The shared deuteron in CNHNC⁻

In CNHNC⁻, let x be the part of the nuclei's displacement that changes sign when the deuteron moves from one N to the other, and y the accompanying part that does not, in mass-weighted units of 0.420 and 0.667 √u Å. In cm⁻¹, on the whole plane,

H = −95.7 ∂²/∂x² − 37.9 ∂²/∂y² + V(x) + 1570(y − x²)², V = −63.9x² + 379.8x⁴.

The surface was fitted to MP2/def2-TZVPPD energies near the valley, for |x| ≤ 1.25 (rms error 20 cm⁻¹); the rounded numbers define H. With other modes frozen and an approximate barrier, its splittings can be far from the molecule's. Bound the lowest levels that are even and odd in x, E₀ and E₁, and δ = E₁ − E₀. All claims are about this model, not about experiment.

Bounds, including intermediate ones, derived ones and any figure marked "at least", are rounded outwards (lower ones down, upper ones up). Percentages and values of δ come from the printed numbers.

The valley y = x² has minima of −2.7 at x = ±0.290. At each x, the motion in y is an oscillator with ground energy √(37.9·1570) ≥ 243.932. Replacing it by that number lowers H (Brattsev and Epstein's form of the Born–Oppenheimer bound). The remaining −95.7 d²/dx² + V has certified levels above 145.664 and 538.689, so E₀ and E₁ are at least 389.596 and 782.621.

The same oscillator state, f(x)exp(−a(y − x²)²/2) with a = √(1570/37.9), gives Born and Huang's upper bounds. Its dependence on x adds 2·95.7·ax² ≤ 1231.9x² to V, and the levels are at most 598.743 and 1343.459. Holding the Gaussian at y = 0.15 instead turns V into 35.325 − 534.9x² + 1949.8x⁴, and gives 479.802 and 1086.755.

For a convergent lower bound, set aside 0.1 of the spring as a fixed oscillator:

1570(y − x²)² = 157(y − 0.15)² + 1413S² − (157/0.9)(x² − 0.15)², S = y − 0.15 − (x² − 0.15)/0.9.

V plus the negative term is about −3289.614 + 1631.28x² + 205.356(x² − 4)². So H is two oscillators, with quanta 790.22 and 154.28, plus squares. Bazley and Fox's S² ≥ SPS, with P the projector on products of N states in x, of one parity, and L in y, and the like for the other square, leaves a finite matrix. The upper ends are Ritz values in (N + 1) × (L + 1) states. Past 8 × 6, each row is the tightest on E₀ of three sizes tried.

N × L | E₀ | E₁ | δ | time
3 × 2 | [361, 510] | [821, 1010] | [311, 649] | 20 ms
4 × 3 | [383, 501] | [865, 973] | [364, 590] | 20 ms
6 × 4 | [427, 476] | [902, 964] | [426, 537] | 30 ms
8 × 6 | [451, 466] | [935, 952] | [469, 501] | 30 ms
8 × 11 | [461.26, 462.12] | [947.47, 947.85] | [485.3, 486.6] | 60 ms
8 × 19 | [461.8581, 461.8635] | [947.7378, 947.7461] | [485.874, 485.888] | 200 ms
11 × 25 | [461.86184, 461.86195] | [947.74440, 947.74456] | [485.88245, 485.88272] | 500 ms

This passes the adiabatic lower bound at 6 × 4. Relative to the zero-point energy 465, that bound is off by 16%, Born and Huang's by 29% and the fixed Gaussian's by 3.9%. For this model of CNHNC⁻ with a deuteron, the best bounds above give 485.88245 ≤ δ ≤ 485.88272. Differences of one-sided bounds are not bounds: the valley alone gives δ ≈ 393.025 (too low), Born and Huang's state gives δ ≈ 744.716 (too high) and the fixed Gaussian gives δ ≈ 606.953 (too high). E₀ lies above the saddle's energy plus the zero-point energy in y, by at least 210.

Gaps and ratios use the printed bounds unless stated. Intermediate decimals and uncertified values are each rounded from full precision.